Random springs in a harmonic two-sublattice honeycomb lattice: the zero-point energy

Atoms of mass 1 (A) and 1/4 (B) on the infinite two-sublattice honeycomb lattice (every bond joins an A to a B) have one displacement x each. An A site (1/2 of all) has 3 neighbours, and a B site has 3 neighbours. A bond costs ½K(x_i − x_j)², with K = 1. Independently, with probability 1/3, each bond has its stiffness multiplied by 1/4.
Bound the quantum ground-state energy per atom, e, with ħ = 1.

Bounds and ranges, including those in percent, are rounded outwards (lower ends down, upper ends up). Gaps and other percentages come from the printed bounds.

Let ξ = 1 or 1/4 be the factor on a bond's stiffness, so that ξ_k = ⟨ξᵏ⟩ = 3/4, 11/16, 43/64, 171/256, 683/1024. With D the force-constant matrix in mass-weighted coordinates, e = ½ tr √D per atom. This is 1.23524 to 1.23529 if every ξ = 1, and 0.61762 to 0.61765 if every ξ = 1/4. It is jointly concave in the ξ's and, as a trace norm, jointly convex in their square roots. By Jensen's inequality, the uniform crystal with ξ = 3/4 gives e ≤ 1.0698, and that with ξ = 25/36 = ⟨√ξ⟩² gives e ≥ 1.0293. The latter is also the energy of two pure domains, up to rounding.

At most μ₀ = 1 mode per atom can have ω > 0. The moments μ_k = tr Dᵏ per atom are sums over closed walks on the springs. Staying on one has the weight K(1/m_i + 1/m_j), and stepping to another at the same atom ±K/m. Using one bond j times brings a factor ξ_j:
μ₁ = (15/2)ξ₁ = 45/8
μ₂ = (75/2)ξ₂ + 51ξ₁² = 1743/32
μ₃ = (375/2)ξ₃ + 765ξ₁ξ₂ + 195ξ₁³ = 77145/128
μ₄ = (1875/2)ξ₄ + 5100ξ₁ξ₃ + 3321ξ₂² + 5826ξ₁²ξ₂ = 3593655/512
μ₅ = (9375/2)ξ₅ + 31875ξ₁ξ₄ + 51150ξ₂ξ₃ + 48450ξ₁²ξ₃ + 63825ξ₁ξ₂² + 2400ξ₁³ξ₂ ≈ 84354.31

Now 2e sums ω over the modes, and μ_k sums ω²ᵏ. By Hölder's inequality, e ≤ ½√(μ₀μ₁) ≤ 1.1859 and e ≥ ½√(μ₁³/μ₂) ≥ 0.9038. Polynomials that are nonnegative for ω ≥ 0 and have no odd power beyond ω, summed over the modes, do better:
(ω − 1.5)²(ω − 3.5)²(ω² + 10ω + 30.25) = ω⁶ − 34.25ω⁴ + 576.4375ω² − 1312.5ω + 833.765625 ≥ 0, so 2625e ≤ 833.765625μ₀ + 576.4375μ₁ − 34.25μ₂ + μ₃, or e ≤ 1.0718.
ω(ω − 2)²(ω − 4)²(11ω³ + 132ω² + 556ω + 864) = 11ω⁸ − 456ω⁶ + 6576ω⁴ − 47360ω² + 55296ω ≥ 0, so 110592e ≥ 47360μ₁ − 6576μ₂ + 456μ₃ − 11μ₄, or e ≥ 0.9569.

Such polynomials with n double roots need the moments up to μ_2n, and the best roots are Gauss nodes. The moments are exact, from an expansion in the fluctuations of ξ with the listed number of terms.
n | μ_2n/μ_(2n−1) | terms | e ≥ | e ≤ | gap/upper bound | seconds from n − 1 to n
2 | 11.6 | 122 | 0.989 | 1.069 | 7.5% | 0.002
3 | 12.3 | 646 | 1.0284 | 1.0561 | 2.6% | 0.004
4 | 12.7 | 3214 | 1.0373 | 1.0525 | 1.4% | 0.01
5 | 13.0 | 15562 | 1.0412 | 1.0505 | 0.89% | 0.04
6 | 13.2 | 73696 | 1.0447 | 1.0498 | 0.49% | 0.2
8 | 13.4 | 1580026 | 1.04664 | 1.04906 | 0.23% | 11
In all, 1.04664 ≤ e ≤ 1.04906.

The random mixture lies 1.6% to 2.0% above two pure domains. At other probabilities, with n = 7:
probability | μ₁ | μ₂ | e ≥ | e ≤ | excess over domains
0.1 | 6.9375 | 77.62125 | 1.17920 | 1.18190 | 0.4% to 0.8%
0.25 | 6.09375 | 62.379 | 1.0944 | 1.0978 | 1.2% to 1.6%
0.5 | 4.6875 | 39.84375 | 0.9443 | 0.9488 | 1.9% to 2.5%
0.75 | 3.28125 | 20.895 | 0.7841 | 0.7888 | 1.5% to 2.2%
0.9 | 2.4375 | 11.24625 | 0.6837 | 0.6878 | 0.6% to 1.3%